Is there a gap in a four-state chain with the moves 01 ↔ 10 and 03 ↔ 21 ↔ 30?

Each site of an infinite chain has the states |0⟩, |1⟩, |2⟩, |3⟩, and H = Σhᵢ, where hᵢ acts on 2 consecutive sites as P₁ + P₂ + 2P₃, with orthogonal projectors on
P₁: |01⟩ − |10⟩
P₂: 2|03⟩ + 3|21⟩ + |30⟩
P₃: |13⟩
Bound Δ, the infimum of the positive spectrum over all finite defects and domain walls between zero-energy states.

All bounds are rounded outwards (lower ones down, upper ones up).

The moves conserve the counts N(1) − N(2) and N(1) + N(3). Up to period 3, the repeating patterns on which no term acts are 0, 1, 2, 3, 02, 23, 002, 022, 123, 223 and 233.

On 3 sites, h₁+h₂ splits the strings on which it acts into connected classes:
001 010 100 (and 1 more with this spectrum): [[1,−1,0], [−1,2,−1], [0,−1,1]]/2, eigenvalues 0, 1/2, 3/2
003 021 030 201 210 300: [[4,6,2,0,0,0], [6,9,3,0,0,0], [2,3,5,0,6,2], [0,0,0,7,−7,0], [0,0,6,−7,16,3], [0,0,2,0,3,1]]/14, characteristic polynomial x³(x − 1)(196x² − 392x + 129), eigenvalues 0 (×3), (14 − √67)/14, 1, (14 + √67)/14
012 102: [[1,−1], [−1,1]]/2, eigenvalues 0, 1
013 103 121 130: [[35,−7,0,0], [−7,11,6,2], [0,6,9,3], [0,2,3,29]]/14, characteristic polynomial (x − 1)(7x³ − 35x² + 47x − 9), eigenvalues 0.229, 1, 2.12, 2.65
031 211 301 310: [[4,6,2,0], [6,9,3,0], [2,3,8,−7], [0,0,−7,7]]/14, characteristic polynomial x²(28x² − 56x + 27), eigenvalues 0 (×2), (14 − √7)/14, (14 + √7)/14
032 212 302 (and 1 more with this spectrum): [[4,6,2], [6,9,3], [2,3,1]]/14, eigenvalues 0 (×2), 1
033 213 303 321 330: [[4,6,2,0,0], [6,37,3,0,0], [2,3,5,6,2], [0,0,6,9,3], [0,0,2,3,1]]/14, characteristic polynomial x²(49x³ − 196x² + 181x − 33), eigenvalues 0 (×2), 0.242, 1.02, 2.74
113 (and 4 more with this spectrum): 2

Lower bounds. Let εₘ be the least nonzero level of m consecutive terms with open ends. Terms more than 1 apart commute, so their products are ≥ 0, and ‖h‖ ≤ 2. Squaring the block and adding its translates, as Knabe did, then gives Δ ≥ (mεₘ − 2)/(m − 1), which no length below makes positive. A semidefinite program also looks for a γ for which H² − γH splits into positive m-term pieces and positive distant products, so Δ ≥ γ.
m | largest matrix | εₘ ≥ | in the class of | unknowns in the program | γ | seconds
2 | 6 | 0.2286 | 013 | 3 | fails (≈ −0.38) | 0.04
3 | 15 | 0.0668 | 0033 | 39 | fails (≈ −0.13) | 0.1
4 | 35 | 0.0354 | 00033 | 388 | fails (≈ −0.065) | 0.5
5 | 84 | 0.0228 | 000033 | – | not run | 0.4
6 | 210 | 0.0162 | 0000033 | – | not run | 1

Upper bounds. H maps a finite defect in such patterns only to other shapes and positions of it, and any positive level among these is at least Δ (z is the Bloch phase per step, tried at ±1). A search of hundreds of defects for low levels gave these examples:
- …111 333… cannot move. On it H = 2.
- …333 0 333… and …333 21 333… form a closed class, which travels in steps of 1. On it 14H = [[5+2z+2z⁻¹,3+6z⁻¹], [3+6z,37]]. At z = −1 the lowest level is (19 − 3√37)/14 ≤ 0.05370.
- …000 1 000… only hops, in steps of 1. On it 2H = 2 − z − z⁻¹. Its rank is 0 at z = 1 but 1 at z = −1. So a band rises continuously from zero, as about 0.50 times the squared change in wave number.

Hence Δ = 0, and no block of any length could give a positive bound.